A spin-1 Coulomb problem with Rashba coupling, in a Zeeman field

In effective atomic units, H = ½p² + 0.25(S_xp_y − S_yp_x) − S_z − 1/r, with spin-1 matrices S. Enclose E, the lowest level with J_z = L_z + S_z = 2, in the 2D continuum.

Bounds, including intermediate ones, are rounded outwards (lower ones down, upper ones up), and each ε up to which W ≥ 0 is proved is rounded down. Gaps and percentages come from the printed numbers.

Without the attraction, H₀ has the lowest band ½p² − √((0.25p_y)² + (0.25p_x)² + 1²). At its minimum the spin lies along the field, and the energy is E₀ = −1.

Absorbing the coupling into a matrix gauge field costs at most (0.0625 + 0.0625)/2, so the diamagnetic inequality gives E ≥ −2 − 0.0625 − 1 = −3.0625. Giving 0.465p² to the attraction puts its lowest level in this sector, n = 3/2, at −(2/9)/0.93. Then the band of H₀ − 0.465p² starts at −1. Together, E ≥ −1.2390. From above, the trial function r e^(−λr) with n, m, spin = 3/2, 1, +1 has ⟨H⟩ = 0.5λ² − (2/3)λ − 1, and λ = 0.67 gives E ≤ −1.2222.

To prove E ≥ ε, show that H − ε has no negative eigenvalue. For a share t of the kinetic energy, write H − ε = [t(p² + λ²)/2 − 1/r] + W. The bracket is diagonal in the Sturmians, which are Coulomb functions with the common exponent λ and ⟨1/r⟩ = 1. Its entries are tλn − 1, with n = radial nodes + |m| + ½, so only the first few are negative. If W ≥ 0, then W ≥ WP(PWP)⁻¹PW for any projector P (Aronszajn), and with P on a few Sturmians that leaves a finite matrix. For one function φ, with w = ⟨s, Wφ⟩ on each Sturmian s, the determinant changes sign, so that one negative eigenvalue is lifted, if ⟨φ, Wφ⟩ + Σw²/(tλn − 1) < 0. Sturmians left out of a table have w = 0.

Take t = 0.942, λ = 0.7 and ε = −1.2379. Then the band of H₀ − 0.471p² starts at −0.25²/0.116 − 0.058·1²/0.125 ≥ −1.00280. That is at least ε + tλ²/2 = −1.00711, so W ≥ 0. For the single Sturmian φ with n, m, spin = 3/2, 1, +1,
  Wφ = [0.0609/r + 0.9929 + 0.25(S_xp_y − S_yp_x) − S_z]φ.
The table has each operator's element between s and φ at λ = 1. By scaling, w is their sum with the weights 0.9929/0.7 ≈ 1.418429, 0.25 and −1/0.7 ≈ −1.428571, plus 0.0609 for s = φ.
s (n, m, spin) | overlap | S_xp_y − S_yp_x | S_z | w | tλn − 1 | w²/(tλn − 1)
3/2, 1, +1 | 3/2 | 0 | 3/2 | 0.04569 | −0.0109 | −0.1915
5/2, 1, +1 | −√3/2 | 0 | −√3/2 | 0.008783 | 0.6485 | 1.2e-4
5/2, 2, 0 | 0 | √6/2 | 0 | 0.3062 | 0.6485 | 0.1446
The last column and ⟨φ, Wφ⟩ = 0.04569 add up to −0.0011 < 0. That lifts the bracket's only negative entry, so E ≥ −1.2379.

A mixture φ = Σ c·s does better, at t = 0.94, λ = 0.7 and ε = −1.234. Then the band of H₀ − 0.47p² starts at −0.25²/0.12 − 0.06·1²/0.125 ≥ −1.00084. That covers ε + tλ²/2 = −1.0037. With ⟨X⟩ for ⟨s, Xφ⟩ at λ = 0.7,
  w = ⟨s, Wφ⟩ = 0.042·n·c + 0.989⟨1⟩ + 0.25⟨S_xp_y − S_yp_x⟩ − ⟨S_z⟩.
s (n, m, spin) | c | ⟨1⟩ | ⟨S_xp_y − S_yp_x⟩ | ⟨S_z⟩ | w | tλn − 1 | w²/(tλn − 1)
3/2, 1, +1 | 15 | 34.617 | −1.2247 | 34.617 | 0.2580 | −0.013 | −5.120
5/2, 1, +1 | −2 | −25.70 | 0 | −25.70 | 0.07270 | 0.645 | 0.0082
5/2, 2, 0 | −1 | −3.5714 | 18.371 | 0 | 0.9556 | 0.645 | 1.416
7/2, 1, +1 | 0 | 4.041 | 0.5000 | 4.041 | 0.08055 | 1.303 | 0.0050
7/2, 2, 0 | 0 | 1.5972 | −3.1623 | 0 | 0.7891 | 1.303 | 0.4779
7/2, 3, −1 | 0 | 0 | −1.9365 | 0 | −0.4841 | 1.303 | 0.1799
Here Σ cw = 2.769 and the last column sums to −3.033. Their total is negative, so E ≥ −1.234.

Now P takes all Sturmians with n ≤ N. The upper bound is Rayleigh–Ritz's in the same shells, with its own λ, and both are checked in interval arithmetic.
N | functions | λ | t | lower | upper | gap/binding | seconds, given λ
3/2 | 1 | 0.7 | 0.942 | −1.2379 | −1.222 | 0.068 | 0.01
5/2 | 3 | 0.7 | 0.94 | −1.23363 | −1.23283 | 0.0034 | 0.009
7/2 | 6 | 0.7 | 0.94 | −1.233286 | −1.233165 | 5.2e-4 | 0.009
11/2 | 12 | 1 | 0.46 | −1.23320832 | −1.23320689 | 6.1e-6 | 0.009
15/2 | 18 | 1 | 0.46 | −1.2332077674 | −1.2332077615 | 2.5e-8 | 0.009
The binding energy obeys 0.2332077615 ≤ E₀ − E ≤ 0.2332077674, and relative gaps use its lower end. The earlier lower bounds fall short of the best upper one by 784% (diamagnetic inequality), 2.5% (shared kinetic energy), 2.0% (one-function projection) and 0.34% (mixture).

Perturbation theory from −2/9 adds −1 at first order, and −0.0625 (|m| = 2) at second order. Its total, −1.2847, is below the best lower bound by 22% of the binding energy.

At N = 7/2 and λ = 0.7, a small t leaves more Sturmians with tλn < 1, and a large t makes W ≥ 0 fail sooner:
t | 1/(tλ) | W ≥ 0 is proved up to ε = | lower
0.09 | 15.9 | −1.0221 | none found
0.2 | 7.14 | −1.0490 | none found
0.5 | 2.86 | −1.1225 | −1.2348
0.94 | 1.52 | −1.2312 | −1.233286
0.96 | 1.49 | −1.3365 | −1.337

The best Ritz function's moments (uncertified), with the first trial's in brackets, are ⟨1/r⟩ ≈ 0.462 (0.447), ⟨r⟩ ≈ 2.88 (2.99), ⟨S_xp_y − S_yp_x⟩ ≈ −0.0908 (0) and ⟨S_z⟩ ≈ 0.991 (1.00). The weights of abs(m) = 1, 2 and 3 are 0.9911, 0.0088 and 3.4e-5.

Varying a factor on the coupling, which leaves E₀ the same:
factor | binding at least | at most
0.3 | 0.22318 | 0.22319
0.7 | 0.22751 | 0.22752
1 | 0.23320 | 0.23321
1.4 | 0.24445 | 0.24446

The sector's lowest level of H + gS_z is concave in g, and its slope is the mean ⟨S_z⟩. So the chords between lower bounds at ±g and E ≤ −1.2332077615 enclose that mean.
g | lower at g | lower at −g | mean ≥ | ≤
0.3 | −0.9367553819 | −1.5310612657 | 0.9881 | 0.9929
0.03 | −1.2034819018 | −1.2629467947 | 0.99086 | 0.99131
0.003 | −1.2302345724 | −1.2361810939 | 0.991063 | 0.991111